Ground-state bootstrap of a soft mode with three components

On the whole of ℝ³, with ħ = 1, H = ½(p_x² + p_y² + p_z²) + V and
  V = 2(x² + y² + z²) − 0.5(x² + y² + z²)² − 3(x²y² + x²z² + y²z²) + 0.5(x² + y² + z²)³ − 0.25x + 0.5xyz.
Bound the ground energy E₀ on both sides.

Bounds, including derived ones, are rounded outwards (lower ones down, upper ones up). Widths, growth factors and percentages come from the printed numbers.

Expanded, V = 0.5x⁶ + 1.5x⁴y² + 1.5x⁴z² + 1.5x²y⁴ + 3x²y²z² + 1.5x²z⁴ + 0.5y⁶ + 1.5y⁴z² + 1.5y²z⁴ + 0.5z⁶ − 0.5x⁴ − 4x²y² − 4x²z² − 0.5y⁴ − 4y²z² − 0.5z⁴ + 0.5xyz + 2x² + 2y² + 2z² − 0.25x. The ground state is invariant under (y, z) → (−y, −z) and (y, z) → (z, y). The partial derivatives of V are
  V_x = 3x⁵ + 6x³y² + 6x³z² + 3xy⁴ + 6xy²z² + 3xz⁴ − 2x³ − 8xy² − 8xz² + 0.5yz + 4x − 0.25
  V_y = 3x⁴y + 6x²y³ + 6x²yz² + 3y⁵ + 6y³z² + 3yz⁴ − 8x²y − 2y³ − 8yz² + 0.5xz + 4y
  V_z = 3x⁴z + 6x²y²z + 6x²z³ + 3y⁴z + 6y²z³ + 3z⁵ − 8x²z − 8y²z − 2z³ + 0.5xy + 4z
Stationarity, ⟨[H, O]⟩ = 0, gives
  O = xp_x: ⟨p_x²⟩ = 3⟨x⁶⟩ + 6⟨x⁴y²⟩ + 6⟨x⁴z²⟩ + 3⟨x²y⁴⟩ + 6⟨x²y²z²⟩ + 3⟨x²z⁴⟩ − 2⟨x⁴⟩ − 8⟨x²y²⟩ − 8⟨x²z²⟩ + 0.5⟨xyz⟩ + 4⟨x²⟩ − 0.25⟨x⟩
  O = yp_y: ⟨p_y²⟩ = 3⟨x⁴y²⟩ + 6⟨x²y⁴⟩ + 6⟨x²y²z²⟩ + 3⟨y⁶⟩ + 6⟨y⁴z²⟩ + 3⟨y²z⁴⟩ − 8⟨x²y²⟩ − 2⟨y⁴⟩ − 8⟨y²z²⟩ + 0.5⟨xyz⟩ + 4⟨y²⟩
  O = p_x: 3⟨x⁵⟩ + 6⟨x³y²⟩ + 6⟨x³z²⟩ + 3⟨xy⁴⟩ + 6⟨xy²z²⟩ + 3⟨xz⁴⟩ − 2⟨x³⟩ − 8⟨xy²⟩ − 8⟨xz²⟩ + 0.5⟨yz⟩ + 4⟨x⟩ − 0.25 = 0
So E₀ = ⟨ε⟩, with ε = 2x⁶ + 6x⁴y² + 6x⁴z² + 6x²y⁴ + 12x²y²z² + 6x²z⁴ + 2y⁶ + 6y⁴z² + 6y²z⁴ + 2z⁶ − 1.5x⁴ − 12x²y² − 12x²z² − 1.5y⁴ − 12y²z² − 1.5z⁴ + 1.25xyz + 4x² + 4y² + 4z² − 0.375x.

Every state has ⟨O†O⟩ ≥ 0, and the ground state also has ⟨O†[H, O]⟩ ≥ 0, as O cannot lower its energy. For O = ∂_x + W, with a polynomial W, these are ⟨P⟩ ≥ 0 and ⟨N⟩ ≥ 0, where
  P = xV_x + W² − W_x, N = ½V_xx − 2WV_x + 0.5|∇W|², and likewise in the other variables.

From below:
  O = ∂_x − 0.14 + 1.7x + 0.03x² − 0.01y² + 0.11yz − 0.01z² + 0.44x³ − 0.33xy² − 0.03xyz − 0.33xz²: P₁ = 3.1936x⁶ + 5.7096x⁴y² − 0.0264x⁴yz + 5.7096x⁴z² + 3.1089x²y⁴ + 0.0198x²y³z + 6.2187x²y²z² + 0.0198x²yz³ + 3.1089x²z⁴ + 0.0264x⁵ − 0.0286x³y² + 0.095x³yz − 0.0286x³z² + 0.0066xy⁴ − 0.072xy³z + 0.0066xy²z² − 0.072xyz³ + 0.0066xz⁴ − 0.5031x⁴ − 9.1226x²y² − 0.0954x²yz − 9.1226x²z² + 0.0001y⁴ − 0.0022y³z + 0.0123y²z² − 0.0022yz³ + 0.0001z⁴ − 0.0212x³ + 0.0584xy² + 0.8824xyz + 0.0584xz² + 5.5616x² + 0.3328y² − 0.0008yz + 0.3328z² − 0.786x − 1.6804
  O = ∂_y + 1.7y − 0.02xy + 0.11xz − 0.36x²y + 0.02x²z + 0.44y³ − 0.01y²z − 0.35yz²: P₂ = 3.1296x⁴y² − 0.0144x⁴yz + 0.0004x⁴z² + 5.6832x²y⁴ + 0.0248x²y³z + 6.2516x²y²z² − 0.014x²yz³ + 3.1936y⁶ − 0.0088y⁵z + 5.6921y⁴z² + 0.007y³z³ + 3.1225y²z⁴ + 0.0144x³y² − 0.08x³yz + 0.0044x³z² − 0.0176xy⁴ + 0.0972xy³z + 0.0118xy²z² − 0.077xyz³ − 9.2236x²y² + 0.0636x²yz + 0.0121x²z² − 0.504y⁴ − 0.034y³z − 9.19y²z² − 0.068xy² + 0.874xyz + 0.36x² + 5.57y² + 0.02yz + 0.35z² + 0.02x − 1.7
  O = ∂_z + 1.7z + 0.11xy − 0.02xz + 0.02x²y − 0.36x²z − 0.35y²z − 0.01yz² + 0.44z³: P₃ = 0.0004x⁴y² − 0.0144x⁴yz + 3.1296x⁴z² − 0.014x²y³z + 6.2516x²y²z² + 0.0248x²yz³ + 5.6832x²z⁴ + 3.1225y⁴z² + 0.007y³z³ + 5.6921y²z⁴ − 0.0088yz⁵ + 3.1936z⁶ + 0.0044x³y² − 0.08x³yz + 0.0144x³z² − 0.077xy³z + 0.0118xy²z² + 0.0972xyz³ − 0.0176xz⁴ + 0.0121x²y² + 0.0636x²yz − 9.2236x²z² − 9.19y²z² − 0.034yz³ − 0.504z⁴ + 0.874xyz − 0.068xz² + 0.36x² + 0.35y² + 0.02yz + 5.57z² + 0.02x − 1.7
  ε − 0.49P₁ − 0.49P₂ − 0.49P₃ = 0.435136x⁶ + 1.668596x⁴y² + 0.027048x⁴yz + 1.668596x⁴z² + 1.691871x²y⁴ − 0.014994x²y³z + 2.826269x²y²z² − 0.014994x²yz³ + 1.691871x²z⁴ + 0.435136y⁶ + 0.004312y⁵z + 1.680846y⁴z² − 0.00686y³z³ + 1.680846y²z⁴ + 0.004312yz⁵ + 0.435136z⁶ − 0.012936x⁵ + 0.004802x³y² + 0.03185x³yz + 0.004802x³z² + 0.00539xy⁴ + 0.025382xy³z − 0.014798xy²z² + 0.025382xyz³ + 0.00539xz⁴ − 1.253481x⁴ − 3.016291x²y² − 0.015582x²yz − 3.016291x²z² − 1.253089y⁴ + 0.017738y³z − 2.999827y²z² + 0.017738yz³ − 1.253089z⁴ + 0.010388x³ + 0.004704xy² − 0.038896xyz + 0.004704xz² + 0.922016x² + 0.936128y² − 0.019208yz + 0.936128z² − 0.00946x + 2.489396
This is 2.44 plus a sum of squares, whose exact Gram blocks have sizes 9 and 8.
Hence E₀ ≥ 2.44.

Give weight 1 to x, y and z and weight 3 to each momentum. Both conditions, for all O up to a total weight, and stationarity, for products of two such O, form a semidefinite program in the moments. Its least and greatest ⟨H⟩ bound E₀, and its duals are checked exactly. The width between the bounds is relative to the zero-point energy, E₀ − min V ≈ 2.72.

constraints | free moments | lower | upper | width | seconds
⟨V⟩ with position moments only | 29 | −0.0079 | none | — | 0.03
weight 3, without ⟨O†[H, O]⟩ ≥ 0 | 28 | 2.48 | none | — | 0.04
weight 3 (23 operators) | 37 | 2.48 | 4.03 | 0.57 | 0.08
weight 4 (47 operators) | 85 | 2.642 | 2.92 | 0.10 | 0.7
weight 5 (86 operators) | 159 | 2.7045 | 2.723 | 0.0068 | 5
weight 6 (150 operators) | 259 | 2.70722 | 2.70829 | 3.9×10⁻⁴ | 31

Trial states give E₀ ≤ 2.7117 (Hartree product) and E₀ ≤ 2.70741 (24 oscillator states a variable). The bootstrap's upper bound passes the first at weight 6.

With constraints left out at weight 4, each bound's distance from the opposite end of the best interval, [2.70722, 2.70741], grows by the factor in brackets:

restriction | lower | upper
momenta appear in no product | 2.48 (×3.5) | 4.00 (×6.1)
no O above weight 3 mixes variables | 2.48 (×3.5) | 3.73 (×4.8)
⟨O†O⟩ only without momenta | 1.00 (×26) | 4.42 (×8.0)
⟨O†O⟩ only to weight 3 | 2.48 (×3.5) | 4.03 (×6.2)
no O of weight 4 acts on x | 2.48 (×3.5) | 3.74 (×4.9)

The same constraints bound other means. The further columns are uncertified.

mean of | certified at weight 4 | a loose optimum at weight 3, without ⟨O†[H, O]⟩ ≥ 0 | Hartree product state
x | [0.016, 0.104] | 0.081 | 0.062
x² | [0.233, 0.282] | 0.29 | 0.25
y² | [0.233, 0.278] | 0.28 | 0.25
x²y² | [0.056, 0.096] | 0.094 | 0.063
yz | [−0.028, 0.026] | −0.0024 | 0 within 10⁻⁴
x⁴ | [0.158, 0.215] | 0.22 | 0.17
p_x² | [0.99, 1.18] | 0.93 | 1.03

The covariance of x² and y² is in [−0.023, 0.042], which leaves its sign open. O = y − z + 0.06xy − 0.06xz + 0.1x²y − 0.1x²z − 0.09y³ − 0.1y²z + 0.1yz² + 0.09z³ has zero mean, ⟨O[H, O]⟩ ≤ 1.0076 and ⟨O²⟩ ≥ 0.447, so E₁ − E₀ ≤ 2.255 (diagonalization gives 1.969). A Gaussian with variances 0.23, 0.23 and 0.23, centred at (0.05, 0, 0), gives E₀ ≤ 2.7695, above the best upper bound by 2.3% of the zero-point energy.